Ground-state bootstrap of an anharmonic well in a magnetic field

A spinless particle of unit mass and charge moves in ℝ², with ħ = 1, in a uniform field B = 2 across the plane. H = ½(p − A)² + V, with A = ½B(−y, x) and
  V = 0.5x² + 0.25x⁴ − 0.5y² + 0.5y⁴ + 0.5x³.
Bound the ground energy E₀ on both sides.

Bounds, including those on V and trial energies, are rounded outwards (lower ones down, upper ones up). Widths, growth factors and percentages come from the printed numbers, and keep two significant digits.

Expanded,
  H = 0.5p_x² + 0.5p_y² − xp_y + yp_x + 0.25x⁴ + 0.5y⁴ + 0.5x³ + x².
Means are averaged over the symmetry y → −y with complex conjugation. The equations of motion are
  i[H, x] = p_x + y
  i[H, y] = p_y − x
  i[H, p_x] = p_y − x³ − 1.5x² − 2x
  i[H, p_y] = −p_x − 2y³
and stationarity gives
  O = y: ⟨p_y⟩ − ⟨x⟩ = 0
  O = p_x: ⟨p_y⟩ − ⟨x³⟩ − 1.5⟨x²⟩ − 2⟨x⟩ = 0
  O = xy: ⟨xp_y⟩ + ⟨yp_x⟩ − ⟨x²⟩ + ⟨y²⟩ = 0
  O = xp_x: ⟨p_x²⟩ + ⟨xp_y⟩ + ⟨yp_x⟩ − ⟨x⁴⟩ − 1.5⟨x³⟩ − 2⟨x²⟩ = 0
  O = yp_y: ⟨p_y²⟩ − ⟨xp_y⟩ − ⟨yp_x⟩ − 2⟨y⁴⟩ = 0
No operator lowers the ground energy, so ⟨O†[H, O]⟩ ≥ 0:
  O = x − iy: −⟨xp_y⟩ + ⟨yp_x⟩ + ⟨x²⟩ + ⟨y²⟩ + 1 ≥ 0
  O = p_x + ip_y: −⟨p_x²⟩ − ⟨p_y²⟩ + ⟨x³p_y⟩ − 2⟨y³p_x⟩ + 1.5⟨x²p_y⟩ + 2⟨xp_y⟩ + 1.5⟨x²⟩ + 3⟨y²⟩ + 1.5⟨x⟩ + 1 ≥ 0
  O = p_x − ip_y: ⟨p_x²⟩ + ⟨p_y²⟩ − ⟨x³p_y⟩ + 2⟨y³p_x⟩ − 1.5⟨x²p_y⟩ − 2⟨xp_y⟩ + 1.5⟨x²⟩ + 3⟨y²⟩ + 1.5⟨x⟩ + 1 ≥ 0
  O = p_x − ix: −⟨p_x²⟩ + ⟨xp_y⟩ − ⟨yp_x⟩ − ⟨x⁴⟩ − 1.5⟨x³⟩ − 0.5⟨x²⟩ + 1.5⟨x⟩ + 1.5 ≥ 0
  O = p_y − iy: −⟨p_y²⟩ + ⟨xp_y⟩ − ⟨yp_x⟩ − 2⟨y⁴⟩ + 3⟨y²⟩ + 0.5 ≥ 0

The lowest Landau level and V ≥ −0.126, which a sum of squares proves, give E₀ ≥ 0.874. With mixed moments, H equals 1 + v†Gv, where the positive pivots of G's Gaussian elimination show that it is a sum of squares:
  v = (p_y, ip_x, y², x², iy, x, 1), G = [0.5, −0.42, 0, 0, −0.542, −0.5, 0; −0.42, 0.5, 0, 0.064, 0.5, 0.683, 0.053; 0, 0, 0.5, 0, 0, 0, −0.302; 0, 0.064, 0, 0.25, 0.019, 0.25, −0.0294; −0.542, 0.5, 0, 0.019, 0.604, 0.622, 0.016; −0.5, 0.683, 0, 0.25, 0.622, 1.0588, 0.064; 0, 0.053, −0.302, −0.0294, 0.016, 0.064, 0.225], pivots ≈ 0.50, 0.15, 0.50, 0.22, 0.0029, 0.0060, 0.011
So E₀ ≥ 1.

By themselves, squares O†O with O above weight 2 add nothing, since their leading terms can't cancel. They count in the rows that impose both ⟨O†O⟩ ≥ 0 and ⟨O†[H, O]⟩ ≥ 0. The weights are 1 for x and y and 2 for each momentum. The table has the least and greatest ⟨H⟩ that the constraints allow, for all O up to a weight, from exactly checked semidefinite duals. The width between them is relative to E₀ − min V ≈ 1.37.

constraints | free moments | lower | upper | width | seconds
squares only | 16 | 1.01 | none | — | 0.02
both, weight 2 | 13 | 1.01 | 1.58 | 0.42 | 0.05
both, weight 3 | 27 | 1.2403 | 1.286 | 0.033 | 0.1
both, weight 4 | 43 | 1.243505 | 1.24432 | 5.9×10⁻⁴ | 0.5
both, weight 5 | 70 | 1.24352908 | 1.2435309 | 1.3×10⁻⁶ | 2

A trial state with 46 oscillator states a mode gives E₀ ≤ 1.24352921. With constraints left out at weight 4, each bound's distance from the opposite end of the best interval, [1.24352908, 1.24352921], grows by the factor in brackets:

restriction | lower | upper
momenta appear in no product | 1.223 (×850) | 1.58 (×430)
no product of two momenta | 1.24327 (×11) | 1.2448 (×1.6)
no O above weight 2 mixes variables | 1.2418 (×71) | 1.2528 (×12)
⟨O†[H, O]⟩ ≥ 0 only to weight 3, stationarity kept | 1.2405 (×130) | 1.286 (×54)
⟨O†O⟩ only to weight 3 | 1.2416 (×80) | 1.259 (×20)

With ⟨H⟩ at most the trial state's energy, the constraints bound other means, beside uncertified values.

mean of | certified at weight 4 | an optimum with squares only
L = xp_y − yp_x | [0.09404, 0.09437] | 0.17
x² + y² | [0.78258, 0.78294] | 1.02
x | [−0.29049, −0.29035] | −0.30
x² − y² | [0.03138, 0.03190] | −0.19
(x² + y²)² | [1.17073, 1.17154] | 1.15

The trial states (x + iy)ᵐ exp(−(x² + y²)/4v) have energies
  m = 0: 0.25/v + v + 2.25v² ≤ 1.332 at v = 0.32
  m = 1: 0.5/v − 1 + 2v + 6.75v² ≤ 1.872 at v = 0.29
At B = 0, weight 4 and a trial state put the ground energy in [0.860209, 0.860242], so the diamagnetic shift is in [0.3832870, 0.3833203]. Keeping the zero-field state adds B²⟨x² + y²⟩/8 ≈ 0.485, which is 27% above the shift's upper bound. In other fields, at weight 4:

B | E₀ | ⟨xp_y − yp_x⟩
1 | [0.9643, 0.9657] | [0.0526, 0.0542]
3 | [1.63077, 1.63133] | [0.1194, 0.1221]
4 | [2.07261, 2.07339] | [0.1398, 0.1462]